Zero-point energy of HXeCl with the exact kinetic energy

In HXeCl, let ρ₁ and ρ₂ be the vectors from the central Xe to H and Cl, in units of 1.721 and 2.64 Å, and θ the angle between them. Put uᵢ = 1/|ρᵢ|, zᵢ = 1 − uᵢ and d = cos θ + 1. With the commonest isotopes and the centre of mass removed, in cm⁻¹,

H = −5.647∇₁² − 0.06917∇₂² − (0.2077∇₁ + 0.1354∇₂)² + V₁ + V₂ + (5.647u₁² + 0.06917u₂²)(4190d + 2120d²) + W,
V₁ = 135000z₁² − 65000z₁³ + 100000z₁⁶,
V₂ = 193000z₂² − 316000z₂³ + 30000000z₂⁶,
W = 23000z₁z₂.

The potential was fitted to B3LYP/def2-TZVPP gradients near equilibrium, except for the sixth powers, which were added to keep each Vᵢ above most of its quadratic term. The rounded numbers define H. Bound the lowest of its levels E₀ ≤ E₁ ≤ … with zero angular momentum. All claims are about this model, not about experiment.

Bounds, including any figure marked "at least", are rounded outwards (lower ones down, upper ones up), and the coefficients of inequalities in the safe direction. Gaps and percentages come from the printed bounds.

Three steps lead to a solvable operator below H. The term with the sum of gradients is the central Xe atom's kinetic energy, which is nonnegative and is dropped. By Sturm's theorem V₁ ≥ 108000z₁² and V₂ ≥ 160000z₂². And completing squares, 23000z₁z₂ ≥ −3470z₁² − 38200z₂².

At zero angular momentum ψ depends only on the lengths ρᵢ and on c = cos θ, and on ρ₁ρ₂ψ each −∇ᵢ² acts as −∂²/∂ρᵢ² + uᵢ²L², with L² = −∂_c(1 − c²)∂_c. What is left therefore separates, since both bonds see the same angular operator L² + 4190d + 2120d². Its lowest levels λ are at least 91.54 and 276.56, as found in Legendre polynomials with the potential among high degrees replaced by its minimum.

Each bond is then a Kratzer problem k(−∂²/∂ρ² + λu²) + Dz², with levels D(1 − g/n²) for g = D/k and n = v + ½ + √(g + λ + ¼), v = 0, 1, …. For Xe–H, k = 5.647 and D = 108000 − 3470 = 104530, so g ≈ 18510.7 and the lowest has n − √g ≈ 0.836912 and an energy of at least 1274.22. For Xe–Cl, k = 0.06917 and D = 160000 − 38200 = 121800, so g ≈ 1760880 and the lowest has n − √g ≈ 0.534586 and an energy of at least 98.07. Adding the two bonds' energies at the same λ, for quanta (v₁, v₂, angular), gives E₀ ≥ 1372.29 from (0, 0, 0), E₁ ≥ 1555.44 from (0, 1, 0), E₂ ≥ 1738.17 from (0, 2, 0) and E₃ ≥ 1920.49 from (0, 3, 0) (100 ms).

That bound on E₀ is 147.6 under the best upper bound below, or 9.7% of E₀. In the best trial state below (uncertified), the central atom's kinetic energy accounts for 21.6 of it, the lowered stretching curves for 95.4 and the cross terms for 23.8; the other 6.8 is gained by relaxing the state.

Temple's inequality needs a bound on E₁ above E₀ ≈ 1519.9, and 1555.44 leaves a margin of only 36. Call the separable operator H₀. The levels of H₀ + t(H − H₀) rise with t, so a lower bound at one t holds at all larger t, and for H. If at some t a level's Ritz value is under the known bound on the next, Lehmann's method bounds that level and all lower ones from below. Starting from the separable state (0, 2, 0), with 520 functions (28 s):

t | known | Ritz value of the level beneath, at this t | new bounds
0.76 | E₂ ≥ 1738.17 | 1726.0 | E₁ ≥ 1726

Now take ρ₁^155 exp(−154ρ₁) ρ₂^1486.3 exp(−1485ρ₂) (1 − cos θ)^90 times a polynomial in ρ₁, ρ₂ and cos θ. All integrals are rational multiples of its norm (3.4 s). The Ritz energy ε is an upper bound, and with E₁ ≥ 1726 and the variance σ², Temple's lower bound is ε − σ²/(1726 − ε), provided that the denominator is positive.

degree | functions | ε | σ² | Temple's bound | gap/E₀
0 | 1 | 1521 | 2384 | 1509 | 0.79%
2 | 10 | 1520.1 | 845.8 | 1515.9 | 0.28%
4 | 35 | 1519.900 | 4.802 | 1519.876 | 0.0016%
6 | 84 | 1519.89898 | 0.05906 | 1519.89868 | 2.0×10⁻⁵%
8 | 165 | 1519.89897 | 0.0004686 | 1519.89896 | 6.6×10⁻⁷%

So 1519.89896 ≤ E₀ ≤ 1519.89897 for HXeCl. The harmonic frequencies of this H are 1752.3, 528.6, 528.6 and 259.1, and half their sum, 1534.3, is too high by at least 14. The best state has ⟨z₁⟩ = 0.0126, ⟨z₂⟩ = 0.000794 and ⟨d⟩ = 0.011, uncertified.

Gaps and ratios use the printed bounds unless stated. Intermediate decimals and uncertified values are each rounded from full precision. The final lower bound is the row of degree 8.